8 repelling beads joined by 7 springs into a tree

Classical beads a to h move in three dimensions. Each of the springs ab, bc, bh, cd, cf, cg, de has the energy r²/2, and each of the 28 pairs of beads adds 1/r², r being their distance. Springs can cross. Enclose the lowest energy E₀.

Bounds are rounded outwards (lower ones down, upper ones up), the best c down, and energies in other dimensions up. Unless stated otherwise, gaps come from the printed bounds.

For any w > 0, 1/r² ≥ m(w) − wr²/2 with m = √(2w), and equality at w = 2/r⁴. Giving each pair a weight w leaves Σ m(w) plus a quadratic form in the positions, with the matrix Ω = L − L(w), where L is the springs' graph Laplacian and L(w) that of the weights. So Ω ⪰ 0 proves E₀ ≥ Σ m(w).

Equal weights. The degrees are 1, 3, 4, 2, 1, 1, 1, 1, and det(λ − L) = λ(λ − 1)²(λ² − 4λ + 2)(λ³ − 8λ² + 15λ − 4). Its lowest nonzero root, 0.3187, must cover the eigenvalue 8w of L(w), so w = 0.03983 (rounded down) and E₀ ≥ 7.90.

Paths. There are 7, 10, 9, 2 pairs at graph distances D = 1, 2, 3, 4. Try w = c/D⁴. By Cauchy–Schwarz a pair's r² is at most D times the sum of r² along a shortest path, so it loads each spring there by c/D³, shared equally among such paths. The loads, divided by c, are
bc: 1 + 5/8 + 7/27 + 2/64 = 1.9155
cd: 1 + 4/8 + 5/27 + 2/64 = 1.7164
cf cg: 1 + 3/8 + 3/27 = 1.4861
ab bh: 1 + 2/8 + 3/27 + 1/64 = 1.3767
de: 1 + 1/8 + 3/27 + 2/64 = 1.2674
Loads up to 1 keep Ω ⪰ 0, so c ≈ 0.5221. The unrounded c gives m ≈ 1.0218, 0.2555, 0.1135, 0.0639 and E₀ ≥ 10.85. Testing Ω directly allows c = 0.6479, for 12.09.

Free weights. E is convex in the Gram matrix of the beads, so its minimum in 7 dimensions is easy to find, and its unrounded distances give the best w, here rounded down.
pairs | D | r | w | m | r in 3D
ab bh | 1 | 1.314 | 0.67 | 1.15758 | 1.31
bc | 1 | 1.513 | 0.381 | 0.87293 | 1.52
cd | 1 | 1.432 | 0.475 | 0.97468 | 1.43
cf cg | 1 | 1.352 | 0.597 | 1.09270 | 1.35
de | 1 | 1.265 | 0.78 | 1.24900 | 1.27
ac ch | 2 | 2.552 | 0.0471 | 0.30692 | 2.57
ah | 2 | 2.047 | 0.113 | 0.47539 | 2.02
bd | 2 | 2.559 | 0.0466 | 0.30529 | 2.55
bf bg | 2 | 2.360 | 0.0644 | 0.35889 | 2.38
ce | 2 | 2.697 | 0.0378 | 0.27495 | 2.70
df dg | 2 | 2.213 | 0.0833 | 0.40817 | 2.21
fg | 2 | 2.110 | 0.1 | 0.44721 | 2.08
ad dh | 3 | 3.466 | 0.0138 | 0.16613 | 3.47
af ag fh gh | 3 | 3.250 | 0.0179 | 0.18921 | 2.95–3.59
be | 3 | 3.723 | 0.0104 | 0.14422 | 3.71
ef eg | 3 | 3.306 | 0.0167 | 0.18276 | 3.31
ae eh | 4 | 4.527 | 0.00476 | 0.09757 | 4.52
Ω has the diagonal 0.116, 1.093, 1.818, 0.504, 0.129, 0.103, 0.103, 0.116, and exact elimination finds only the positive pivots 0.116, 0.151, 0.241, 0.186, 0.0005, 0.002, 0.0006. So E₀ ≥ 13.041. Weights of 14 digits (<0.01 s) give 13.053, and with the best of 150 descents in 3D,
13.053 ≤ E₀ ≤ 13.069.

Relative to the upper bound, the gap is 40% with equal weights, 17% with paths, 7.5% with the best c and 0.12% with free weights. The relaxed optimum spans 4 dimensions (numerically), with Σx² = 17.0, 5.25, 2.23, 2.09 along its principal axes. The trial has Σx² = 17.0, 5.47, 4.18. Of the gap, from unrounded values, 0.7% is the quadratic form Ω, and the tangents lose 99.3%, led by the rows of af (94.9%), fg (1.6%) and ah (1.5%). The best energies found in 1D (17.226) and in 2D (13.264) obey the same bound.